Three charges in a plane: a moment bootstrap for the energy, and which identities to add

Particles 1, 2 and 3 move in the xy plane with masses 1, 1 and 0.2 and charges −1, −1 and 2, and their centre of mass is at rest. The distances of 1 and 2 from 3 are a and b, and from each other u. Throughout, ∇² stands for Σ∇ᵢ²/mᵢ and ∇f·∇g for Σ∇ᵢf·∇ᵢg/mᵢ, summed over the moving particles. E is the ground-state energy. In units with ħ = 1, in which the Coulomb energy of unit charges at unit distance is 1,
  H = −∇²/2 + V, with V = −2/a − 2/b + 1/u.
A large variational calculation gives E ≈ −2.16849 (computed), and the continuum starts at −4/3. The task is to prove a lower bound without a basis set.

Use Hylleraas's coordinates s = a + b, t = a − b and u. Let p = ab, and let c = (a² + b² − u²)/(2ab) be the cosine of the angle at 3. So V = 1/u − 2s/p, and the configurations are |t| ≤ u ≤ s. The lowest state is unique and has no nodes, so it is a function of s, t and u that is even in t. With Δ = ∇²,
  |∇s|² = 12 + 10c, |∇t|² = 12 − 10c, |∇u|² = 2, ∇s·∇t = 0, ∇s·∇u = s(1 − c)/u, ∇t·∇u = t(1 + c)/u, Δs = 6s/p, Δt = −6t/p, Δu = 2/u.

Let ψ be the lowest state, ⟨X⟩ the mean of X with weight |ψ|², and g = ∇ ln ψ. For any function f, ⟨f(H − E)⟩ = 0, which after integrating by parts reads
  ⟨f|g|²/2 + f(V − E) − Δf/4⟩ = 0.
For any vector field Y, integrating by parts gives
  ⟨Y·g + div Y/2⟩ = 0,
where div(h∇v) = ∇h·∇v + hΔv. Here Y and ∇f must stay bounded near the charges, have no jumps, and grow at most like a power, so that no boundary term is left. The bootstrap keeps a few of these identities, forgets that they come from a wave function, and allows any probability distribution of the configuration and of g that satisfies them. The bound is the lowest energy of any allowed distribution. An identity that this distribution already satisfies can't improve it alone. One that it violates may not either, if other distributions tie with it. To prove a bound, add the identities with multipliers, so that f and Y become sums, and κ multiplies the virial theorem, ⟨|g|²/2 − V′/2⟩ = 0, where V′ is the derivative of V with respect to a dilation, which multiplies each term by its degree in length. Completing the square in g gives
  ⟨f(V − E) − κV′/2 − Δf/4 + div Y/2 − |Y|²/(2(f + κ))⟩ ≤ 0, provided that f ≥ 0 and f + κ ≥ 0.
So if the function in these brackets is nowhere negative with E₀ in place of E, then (E − E₀)⟨f⟩ ≥ 0, and E ≥ E₀. “Proved” means that this was verified rigorously for all configurations by Bernstein subdivision. Proved bounds are rounded down, and the gaps and their percentages come from the bounds and E as printed. Limits are for ε → 0⁺, and a vanishing probability can still add to a mean that is large there. The distributions are rounded, so they meet even the kept identities only to within about 3% of their terms.

Each round scans a list of 25 simple identities for single additions, taking each f with its matching Y. It also looks for groups, by adding all the identities up to some degree and, if they gain, dropping the least useful in turn. It sets aside additions that gain too little, are numerically doubtful, or would bring more than 8 new identities or 20 in all. Of the rest it keeps the one with the largest estimate of ln(old gap/new gap)/(n + 1), even if another has a better bound. Here n is the number of identities added, and the gap is to the computed E. Any other additions shown are picked afterwards, and only if their bounds are worse and don't nearly tie. The tests on the distributions also come afterwards, and play no part in the choice.

Start with (1) and (2):
  (1) f = 1: ⟨|g|²⟩/2 + ⟨1/u⟩ − 2⟨s/p⟩ − E = 0.
  (2) Y = ∇s: ⟨∇s·g⟩ + 3⟨s/p⟩ = 0.
With f = 1 and Y = 0.67∇s, E ≥ −5 is proved, which leaves a gap of 2.8 to the computed E.
The allowed distribution with the lowest energy is about this one (computed), which no wave function has:
  probability 1 at s = 2/ε, t = 1/ε, u = 1/ε (both far away, in line on the same side of 3), with g = −0.67∇s
  probability 2.4ε at s = 2 + ε, t = 2, u = 2 (particle 2 at 3, in line on the same side of 3), with g = −0.67∇s

Round 1. Some of the candidate identities, tested on this distribution with E = −5:
  (3) f = u: ⟨u|g|²⟩/2 − ⟨1/u⟩/2 + 1 − 2⟨su/p⟩ − E⟨u⟩ = 0.
    Here the left side tends to +∞.
  (4) Y = u∇s: ⟨u∇s·g⟩ + ⟨s(1 − c)/u⟩/2 + 3⟨su/p⟩ = 0.
    Here the left side tends to −∞.
  (5) Y = t∇t: ⟨t∇t·g⟩ + 6 − 3⟨t²/p⟩ − 5⟨c⟩ = 0.
    Here the left side is 0 + 6.0 − 32.8 − 5.0 ≈ −31.8.
  (6) Y = ∇u: ⟨∇u·g⟩ + ⟨1/u⟩ = 0.
    Here the left side is 0 + 0 ≈ 0.00.
  (7) The virial theorem, from ⟨[H, G]⟩ = 0 for the generator G of dilations: ⟨|g|²⟩/2 + ⟨1/u⟩/2 − ⟨s/p⟩ = 0.
    Here the left side is 4.94 + 0 − 4.80 ≈ 0.14.
  (8) Y = u∇u: ⟨u∇u·g⟩ + 2 = 0.
    Here the left side is 0 + 2.00 ≈ 2.00.
Adding identities to those kept so far would give (computed):
  (6): no gain (meaning under about 1% of what is left to gain)
  (3) and (4): no gain
  (7): no gain
  (3), (4), (5) and (8): E ≥ −2.44
Keep (3), (4), (5) and (8). Leaving one of them out would give, for example (computed):
  (3), (4) and (5) alone: E ≥ −2.99
With f = 1 + 0.885u and Y = (0.68 + 0.34u)∇s − 0.25t∇t + 0.76u∇u, E ≥ −2.45 is proved, which leaves a gap of 0.28.

Round 2. Some of the candidate identities:
  (9) f = s: ⟨s|g|²⟩/2 + ⟨s/u⟩ − 3⟨s/p⟩/2 − 2⟨s²/p⟩ − E⟨s⟩ = 0.
  (10) Y = s∇s: ⟨s∇s·g⟩ + 6 + 3⟨s²/p⟩ + 5⟨c⟩ = 0.
  (11) Y = s∇u: ⟨s∇u·g⟩ + ⟨s(3 − c)/u⟩/2 = 0.
  (12) f = u²: ⟨u²|g|²⟩/2 − 2 + ⟨u⟩ − 2⟨su²/p⟩ − E⟨u²⟩ = 0.
  (13) Y = u²∇s: ⟨u²∇s·g⟩ + ⟨s(1 − c)⟩ + 3⟨su²/p⟩ = 0.
Adding identities to those kept so far would give (computed):
  (6), (7), (9), (10) and (11): E ≥ −2.362
  (12) and (13): no gain
  (6): E ≥ −2.422
Keep (6), (7), (9), (10) and (11). Leaving one of them out would give, for example (computed):
  (6), (7), (9) and (10) alone: E ≥ −2.391
  (6), (9), (10) and (11) alone: E ≥ −2.384
With f = 1 + 0.21s + 1.545u, Y = (1.06 + 0.09s + 0.65u)∇s − 0.43t∇t + (−0.5 − 0.12s + 1.67u)∇u and κ = 0.7, E ≥ −2.365 is proved, which leaves a gap of 0.20.

Round 3. Some of the candidate identities:
  (14) f = t²: ⟨t²|g|²⟩/2 + ⟨5c − 6⟩ + ⟨t²/u⟩ + 3⟨t²/p⟩ − 2⟨st²/p⟩ − E⟨t²⟩ = 0.
  (15) Y = t²∇s: ⟨t²∇s·g⟩ + 3⟨st²/p⟩ = 0.
  (16) f = s²: ⟨s²|g|²⟩/2 − 6 + ⟨s²/u⟩ − 3⟨s²/p⟩ − 5⟨c⟩ − 2⟨s³/p⟩ − E⟨s²⟩ = 0.
  (17) Y = st∇t: ⟨st∇t·g⟩ + ⟨s(6 − 5c)⟩ − 3⟨st²/p⟩ = 0.
  (18) Y = s²∇s: ⟨s²∇s·g⟩ + 2⟨s(6 + 5c)⟩ + 3⟨s³/p⟩ = 0.
  (19) f = su: ⟨su|g|²⟩/2 + ⟨s(c − 2)/u⟩/2 + ⟨s⟩ − 3⟨su/p⟩/2 − 2⟨s²u/p⟩ − E⟨su⟩ = 0.
  (20) Y = su∇s: ⟨su∇s·g⟩ + ⟨s²(1 − c)/u⟩/2 + ⟨u(6 + 5c)⟩ + 3⟨s²u/p⟩ = 0.
Adding identities to those kept so far would give (computed):
  (14), (15), (16) and (17): E ≥ −2.226
  (12) and (13): no gain
  (16) and (18): no gain
  (19) and (20): no gain
Keep (14), (15), (16) and (17). Leaving one of them out would give, for example (computed):
  (14), (15) and (16) alone: E ≥ −2.302
  (14), (16) and (17) alone: E ≥ −2.302
With f = 1 + 0.58s + 1.1136u + 0.009s² + 0.082t², Y = (1.4266 + 0.33s + 0.36u + 0.04t²)∇s + (−0.344t − 0.024st)∇t + (−1.05 − 0.3s + 2.16u)∇u and κ = 1.3, E ≥ −2.228 is proved, which leaves a gap of 0.060.

Round 4. Some of the candidate identities:
  (21) Y = su∇u: ⟨su∇u·g⟩ + ⟨s(5 − c)⟩/2 = 0.
Adding identities to those kept so far would give (computed):
  (18): E ≥ −2.225
  (12), (13), (19), (20) and (21): E ≥ −2.206
  (19) and (20): E ≥ −2.224
  (12) and (13): E ≥ −2.224
Keep (12), (13), (19), (20) and (21). Leaving one of them out would give, for example (computed):
  (12), (13), (19) and (20) alone: E ≥ −2.211
  (12), (13), (19) and (21) alone: E ≥ −2.219
With f = 1 + 0.458s + 1.3u + 0.007s² + 0.27su + 0.11t² − 0.16u², Y = (1.541 + 0.28s + 0.565u + 0.13su + 0.06t² − 0.09u²)∇s + (−0.32t − 0.06st)∇t + (−1.25 − 0.26s + 2.141u + 0.1su)∇u and κ = 1.8, E ≥ −2.208 is proved, which leaves a gap of 0.040.

With 20 identities, the gap is 1.4% of the first one, and 4.7% of the binding energy.